Cluster expansion of a lattice gas on the breathing square lattice: how to share the energy among clusters

The infinite breathing square lattice has sites (0,0), (3,0), (0,3), (3,3), repeated with periods (7,0) and (0,7), with metric R² = x² + y². Each site has an occupation n = 0 or 1, and H = Σ V nᵢnⱼ + Σ W nᵢnⱼnₖ − Σ μ nᵢ, counting each pair once, with couplings labelled by symmetry class. W₁ acts on every image of the right triangle (0,0), (3,0), (0,3) (1 per site). W₂ acts on every image of the right triangle (−4,0), (0,0), (0,3) (2 per site).

class | R² | example | pairs per site
1 | 9 | (0,0) to (3,0) | 1
2 | 16 | (−4,0) to (0,0) | 1
3 | 18 | (0,0) to (3,3) | 1/2

Bound the ground-state energy per site, E₀, for (V₁, V₂, V₃, W₁, W₂, μ) = (3, −1, 1, 1, 1, 12), (3, 1, 1, −1, −1, 1) and (3, −2, 1, 1, −1, 1).

With spatial averages θ = ⟨n⟩, P = ⟨nᵢnⱼ⟩ and T = ⟨nᵢnⱼnₖ⟩, the energy per site is E = V₁P₁ + V₂P₂ + (1/2)V₃P₃ + W₁T₁ + 2W₂T₂ − μθ. If a cluster's energy ε averages to E over its symmetry images, then E₀ ≥ min ε. Equal shares divide each coefficient by the number of such terms in the cluster. Optimized shares, from a linear program, move weight between terms that are congruent under the lattice's symmetries. Consistent marginals also allow differences of congruent products that are not in H, which average to zero too. Every bound is checked exactly on all states. The clusters need not be nested, and a site's letter also stands for its value.

sites | cluster | terms in θ, P₁, P₂, P₃, T₁, T₂ | states up to symmetry
5 | a (0,−4), b (−4,0), c (0,0), d (3,0), e (0,3) | 5, 2, 2, 1, 1, 2 | 20
8 | a (−7,0), b (−4,0), c (0,0), d (3,0), e (−7,3), f (−4,3), g (0,3), k (3,3) | 8, 8, 2, 4, 8, 4 | 76
9 | a (−4,−4), b (0,−4), c (3,−4), d (−4,0), e (0,0), f (3,0), g (−4,3), k (0,3), l (3,3) | 9, 6, 6, 2, 4, 8 | 288
12 | a (0,−4), b (3,−4), c (−4,0), d (0,0), e (3,0), f (7,0), g (−4,3), k (0,3), l (3,3), m (7,3), o (0,7), p (3,7) | 12, 8, 8, 2, 4, 16 | 570

The 5-site cluster can be checked by hand. The table below lists its states up to symmetry, with their sums of the terms in θ, P₁, P₂, P₃, T₁, T₂, and their energies.
For (3, −1, 1, 1, 1, 12), equal shares for (θ, P₁, P₂, P₃, T₁, T₂) are (−12/5, 3/2, −1/2, 1/2, 1, 1), which gives ε₁ ≥ −91/10. Adding −(14/15)(d + e) − (29/15)c + (19/10)(a + b), which averages to 0, gives ε₁′ ≥ −43/6.
For (3, 1, 1, −1, −1, 1), equal shares are (−1/5, 3/2, 1/2, 1/2, −1, −1), which gives ε₂ ≥ −3/5. Adding −(2/15)(d + e) − (2/15)c + (1/5)(a + b), which averages to 0, gives ε₂′ ≥ −1/3.
For (3, −2, 1, 1, −1, 1), equal shares are (−1/5, 3/2, −1, 1/2, 1, −1), which gives ε₃ ≥ −13/5. Adding −(4/5)(d + e) + (4/5)(a + b), which averages to 0, gives ε₃′ ≥ −3/2.

abcde | sums of its terms | 10ε₁ | 6ε₁′ | 10ε₂ | 6ε₂′ | 10ε₃ | 10ε₃′
00000 | 0, 0, 0, 0, 0, 0 | 0 | 0 | 0 | 0 | 0 | 0
00001 | 1, 0, 0, 0, 0, 0 | −24 | −20 | −2 | −2 | −2 | −10
00011 | 2, 0, 0, 1, 0, 0 | −43 | −37 | 1 | −1 | 1 | −15
00100 | 1, 0, 0, 0, 0, 0 | −24 | −26 | −2 | −2 | −2 | −2
00101 | 2, 1, 0, 0, 0, 0 | −33 | −37 | 11 | 5 | 11 | 3
00111 | 3, 2, 0, 1, 1, 0 | −27 | −39 | 19 | 9 | 39 | 23
01000 | 1, 0, 0, 0, 0, 0 | −24 | −3 | −2 | 0 | −2 | 6
01001 | 2, 0, 0, 0, 0, 0 | −48 | −23 | −4 | −2 | −4 | −4
01010 | 2, 0, 0, 0, 0, 0 | −48 | −23 | −4 | −2 | −4 | −4
01011 | 3, 0, 0, 1, 0, 0 | −67 | −40 | −1 | −1 | −1 | −9
01100 | 2, 0, 1, 0, 0, 0 | −53 | −32 | 1 | 1 | −14 | −6
01101 | 3, 1, 1, 0, 0, 1 | −52 | −37 | 4 | 2 | −11 | −11
01110 | 3, 1, 1, 0, 0, 0 | −62 | −43 | 14 | 8 | −1 | −1
01111 | 4, 2, 1, 1, 1, 1 | −46 | −39 | 12 | 6 | 17 | 9
11000 | 2, 0, 0, 0, 0, 0 | −48 | −6 | −4 | 0 | −4 | 12
11001 | 3, 0, 0, 0, 0, 0 | −72 | −26 | −6 | −2 | −6 | 2
11011 | 4, 0, 0, 1, 0, 0 | −91 | −43 | −3 | −1 | −3 | −3
11100 | 3, 0, 2, 0, 0, 0 | −82 | −38 | 4 | 4 | −26 | −10
11101 | 4, 1, 2, 0, 0, 1 | −81 | −43 | 7 | 5 | −23 | −15
11111 | 5, 2, 2, 1, 1, 2 | −65 | −39 | 5 | 3 | −5 | −5

For (3, −1, 1, 1, 1, 12), take vacancies only where x − y ≡ 3 mod 7 (4-site cell). Its moments (θ, P₁, P₂, P₃, T₁, T₂) are (3/4, 1/2, 1/2, 1/2, 1/4, 1/4), so E₀ ≤ −7. The table gives a lowest state of each cluster under equal shares, and its lower bounds. Gaps, in brackets, are relative to the ordering energy (a uniformly random configuration’s energy minus this one’s), −5 + 7 = 2. Consistent marginals gain nothing over optimized shares on these clusters.

sites | lowest state | equal | optimized
5 | 11011 | −91/10 (105%) | −43/6 (8.3%)
8 | 10011111 | −15/2 (25%) | −7
9 | 111101111 | −25/3 (67%) | −7
12 | 111011110111 | −33/4 (63%) | −7

So E₀ = −7. On 5 sites equal shares pick 11011, which, averaged over the cluster's symmetries, gives ⟨c⟩ = 0 but ⟨d⟩ = 1, although these are congruent.

For (3, 1, 1, −1, −1, 1), take particles only where x − y ≡ 4 mod 7 (4-site cell). Its moments are (1/4, 0, 0, 0, 0, 0), so E₀ ≤ −1/4. Gaps, in brackets, are relative to the ordering energy, 1/4 + 1/4 = 1/2. Consistent marginals gain nothing over optimized shares on these clusters.

sites | lowest state | equal | optimized
5 | 11001 | −3/5 (70%) | −1/3 (17%)
8 | 01100110 | −3/4 (100%) | −1/4
9 | 101000101 | −4/9 (39%) | −1/4
12 | 010001101010 | −5/12 (33%) | −1/4

So E₀ = −1/4. On 5 sites equal shares pick 11001, which gives ⟨a⟩ = 1 but ⟨d⟩ = 1/2.

For (3, −2, 1, 1, −1, 1), take particles only where x + y ≡ 0 mod 2 (8-site cell). Its moments are (1/2, 0, 1/2, 1/2, 0, 0), so E₀ ≤ −5/4. Gaps, in brackets, are relative to the ordering energy, −1/4 + 5/4 = 1. Consistent marginals gain nothing over optimized shares on these clusters.

sites | lowest state | equal | optimized
5 | 11100 | −13/5 (135%) | −3/2 (25%)
8 | 01100110 | −15/4 (250%) | −5/4
9 | 111111110 | −43/18 (114%) | −5/4
12 | 010000111111 | −4/3 (8.3%) | −5/4

So E₀ = −5/4.

The linear programs for the two largest clusters took 0.1 s on 9 sites and 0.2 s on 12 sites.